Ground state of 9 particles with the Riesz repulsion 1/r² in a 3D harmonic trap

9 identical classical particles move in 3 dimensions, each with the energy U = ρ²/2 at distance ρ from the centre. Each of the 36 pairs adds v = 1/r², with r the straight-line distance. Enclose the lowest energy E₀ over all configurations.

Bounds are rounded outwards (lower ones down, upper ones up). Gaps come from the printed bounds.

The tangent in r² at r = 2.06 gives v ≥ 0.47129 − 0.055531r² (rounded outwards). As Σ_pairs r² ≤ 9 Σρ², each particle is left with U − 0.499779ρ² ≥ 0, and E₀ ≥ 16.96.

The best of 600 numerical descents (point group D3h), with its particles grouped by ρ, and with distances and energies from the unrounded positions:
particles | ρ | nearest r | ΣU | Σv within
9 | 1.42 to 1.47 | 1.64 | 9.3072 | 9.3072
The total, verified and rounded up, gives E₀ ≤ 18.615.

Let K(x, x′) = Σ_m K_m(ρ, ρ′) P_m(cos γ), with Legendre polynomials of the angle γ at the centre. If each K_m is a positive semidefinite form in a few functions of ρ, then Σ_ij K, with i = j included, is a sum of squares. Subtracting it and sharing the one-body terms among the pairs gives E₀ ≥ 36 min [v − 2K(x, x′) + W(x) + W(x′)] with W = [U − K(x, x)]/8. With functions adapted to the trial configuration above, a semidefinite program picks K at sampled positions, and the minimum is then bounded rigorously on small cells, and far out by the growth of U. Its dual, the relaxed optimum, is a pair distribution that no configuration need have. The table gives its (uncertified) particle count and mean ρ. Gaps are relative to 9a|v′(a)| = 6.69, with a = 1.64 the median nearest distance.
functions for m = 0, 1, … | relaxed optimum | lower bound | gap | seconds
3 1 | 9 at 1.38 | 16.96 | 25% | 4.2
3 1 1 1 | 9 at 1.34 | 17.846 | 11% | 4.2
4 2 2 1 1 1 | 9 at 1.44 | 18.553 | 0.93% | 5.2
5 3 2 2 2 1 1 | 9 at 1.44 | 18.552 | 0.94% | 5.3
5 4 3 3 2 2 1 1 1 0 1 | 9 at 1.44 | 18.576 | 0.58% | 6.9
Where the bound falls, the larger basis gained less than was lost in solving and verifying.

A harmonic costs nothing on a thin shell where its own sum vanishes. On the trial's largest row, the unrounded angles give Σ_ij P_m(cos γ) = 0, 0.003, 0.44, 1.78, 29.82, 9.47, 0.12, 7.82, 3.85, 18.31 for m = 1 to 10. Of the best kernel's gap of 0.039 (with shares from unrounded values), 43% is the trial's Σ_ij K, led by m = 3 (42%). Passing from sampled positions to whole cells loses 3%, and the rest is pairs above the minimum.

In all, 18.576 ≤ E₀ ≤ 18.615, a gap of 0.58% against the tangent's 25%.